Sturmian bounds for H₇⁶⁺ as a piece of the body-centred cubic lattice

Nuclei 1–7, each of charge 1, are fixed at (0,2,1), (1,1,0), (1,1,2), (2,0,1), (2,2,1), (2,2,3) and (3,3,2), in units of 3/√3. An electron in ℝ³, at distances r₁, …, r₇ from them, has H = −½Δ − 1/r₁ − … − 1/r₇ in atomic units. We enclose its ground energy E.

Bounds are rounded outwards (lower ones down, upper ones up), and the ratios Mv/v up for E's lower bound and down for its upper one. Gaps and percentages of −E come from the printed bounds.

The point group Cs makes the sites within {1,4} equivalent. The table gives the distances Rᵢⱼ, the potential of the other charges Zⱼ, and ⟨H⟩ (rounded up) in each nucleus's own 1s orbital. Distances, overlaps and matrices are shown rounded, but used unrounded.
site | to 1 | to 2 | to 3 | to 4 | to 5 | to 6 | to 7 | Σ Zⱼ/Rᵢⱼ | 1s energy
1 | 0 | 3 | 3 | 4.90 | 3.46 | 4.90 | 5.74 | 1.54 | −2.02
2 | 3 | 0 | 3.46 | 3 | 3 | 5.74 | 6 | 1.63 | −2.11
3 | 3 | 3.46 | 0 | 3 | 3 | 3 | 4.90 | 1.83 | −2.31
5 | 3.46 | 3 | 3 | 3.46 | 0 | 3.46 | 3 | 1.87 | −2.35
6 | 4.90 | 5.74 | 3 | 4.90 | 3.46 | 0 | 3 | 1.54 | −2.02
7 | 5.74 | 6 | 4.90 | 5.74 | 3 | 3 | 0 | 1.39 | −1.87
Site 5 gives E ≤ −2.35, and merging all 7 units of charge gives E ≥ −24.5.

In the inner product of −½Δ + k²/2, k/rᵢ = Σₙ Pᵢₙ/n, where Pᵢₙ projects on the n² Sturmians of shell n about site i (hydrogen orbitals, all with exponent k). So H ≥ −k²/2 exactly when K = Σ ZᵢPᵢₙ/n is at most k (Birman–Schwinger). Past shell N, replacing 1/n by 1/(N+1) raises K and gives a lower bound on E, while replacing it by 0 gives an upper bound. As Σₙ Pᵢₙ = 1, either leaves a finite matrix.

For N = 1, K ≤ 3.5 + ½Σ ZᵢPᵢ₁, and that sum's nonzero eigenvalues are those of Mᵢⱼ = S(Rᵢⱼ)Zⱼ, with the overlap S(R) = (1+kR)e^(−kR). For a positive v, the top one lies between the least and greatest (Mv)ᵢ/vᵢ (Collatz–Wielandt). At k = 4.1, S(3) = 6.1×10⁻⁵ and the rest are under 0.0005. With v = 1 the greatest ratio is 1.001. So K ≤ 3.5 + 1.001/2 ≤ 4.1, and E ≥ −8.405.
For the upper bound, K ≥ Σ ZᵢPᵢ₁. At k = 1.31, S(3) = 0.097, S(3.46) = 0.059, S(4.90) = 0.012, S(5.74) = 0.0046 and S(6) = 0.0034. Here are M, with its columns summed over equivalent sites, and a v:
M | 1,4 | 2 | 3 | 5 | 6 | 7 | v | Mv/v
1 | 1.012 | 0.097 | 0.097 | 0.059 | 0.012 | 0.005 | 4 | 1.382
2 | 0.194 | 1 | 0.059 | 0.097 | 0.005 | 0.003 | 5 | 1.347
3 | 0.194 | 0.059 | 1 | 0.097 | 0.097 | 0.012 | 6 | 1.345
5 | 0.118 | 0.097 | 0.097 | 1 | 0.059 | 0.097 | 6 | 1.344
6 | 0.024 | 0.005 | 0.097 | 0.059 | 1 | 0.097 | 4 | 1.336
7 | 0.009 | 0.003 | 0.012 | 0.097 | 0.097 | 1 | 3 | 1.364
So K reaches 1.336 ≥ 1.31, and E ≤ −0.85805.

More shells, with k tuned, give these bounds in interval arithmetic. Only functions invariant under Cs are needed, as the ground state is positive.
N | functions | tail 7/(N+1) | lower | upper | gap/(−E) | time
1 | 6 | 7/2 | −8.01 | −0.88 | 283% | 30 ms
2 | 25 | 7/3 | −4.51 | −1.28 | 128% | 30 ms
3 | 64 | 7/4 | −3.19 | −1.74 | 57% | 30 ms
4 | 130 | 7/5 | −2.72 | −2.11 | 24% | 50 ms
6 | 371 | 1 | −2.561 | −2.466 | 3.8% | 0.1 s
8 | 804 | 7/9 | −2.541 | −2.511 | 1.2% | 0.5 s
11 | 1936 | 7/12 | −2.534 | −2.522 | 0.48% | 3.7 s
From N = 6 to 11 the gap falls like N^−3.4. The upper bound passes site 5's −2.35 by N = 6. An uncertified Ritz calculation in 337 Gaussians gives −2.529.

A cut only misprices the weight beyond it. Here, uncertified, are the N = 11 trial state's weights ⟨Pᵢₙ⟩ in percent, the Gaussians' ⟨1/rᵢ⟩ = −∂E/∂Zᵢ, and the same derivative of the N = 2 lower bound.
site | n=1 | 2 | 3 | 4 | 5 | 6 | 7 | n>7 | ⟨1/rᵢ⟩ | at N=2
1 | 2.5 | 7.1 | 18.9 | 31.6 | 26.4 | 8.6 | 1.3 | 3.6 | 0.360 | 1.22
2 | 4.5 | 10.4 | 22.0 | 30.1 | 21.1 | 6.7 | 2.1 | 3.1 | 0.402 | 1.34
3 | 18.2 | 23.6 | 25.6 | 20.2 | 8.1 | 1.6 | 1.1 | 1.6 | 0.606 | 1.49
5 | 22.3 | 25.2 | 24.5 | 18.4 | 6.5 | 0.8 | 1.0 | 1.3 | 0.650 | 1.42
6 | 1.5 | 4.5 | 13.4 | 26.8 | 29.8 | 15.6 | 3.8 | 4.6 | 0.320 | 1.15
7 | 0.3 | 1.6 | 6.4 | 16.8 | 26.3 | 24.3 | 14.3 | 10.0 | 0.259 | 1.10
So ⟨−½Δ⟩ ≈ −2.529 + 2×0.360 + 0.402 + 0.606 + 0.650 + 0.320 + 0.259 ≈ 0.43. Cutting only some sites from 8 shells to 2 drops the lower bound from −2.541 to −2.878 for {1,4} (13% of −E), −2.759 for {7} (8.6%), −2.715 for {6} (6.9%), −2.675 for {2} (5.3%), −2.617 for {3} (3.0%) and −2.607 for {5} (2.6%).

Changing the charge of {6}, at N = 8:
charge | E
0.25 | [−2.320, −2.293]
0.5 | [−2.390, −2.363]
0.75 | [−2.463, −2.435]
1 | [−2.541, −2.511]
1.25 | [−2.630, −2.595]
1.5 | [−2.84, −2.70]
E is concave in it, with slope −⟨1/r₆⟩. So the chords from 1 to 0.25 and 1.25 prove 0.25 ≤ ⟨1/r₆⟩ ≤ 0.476.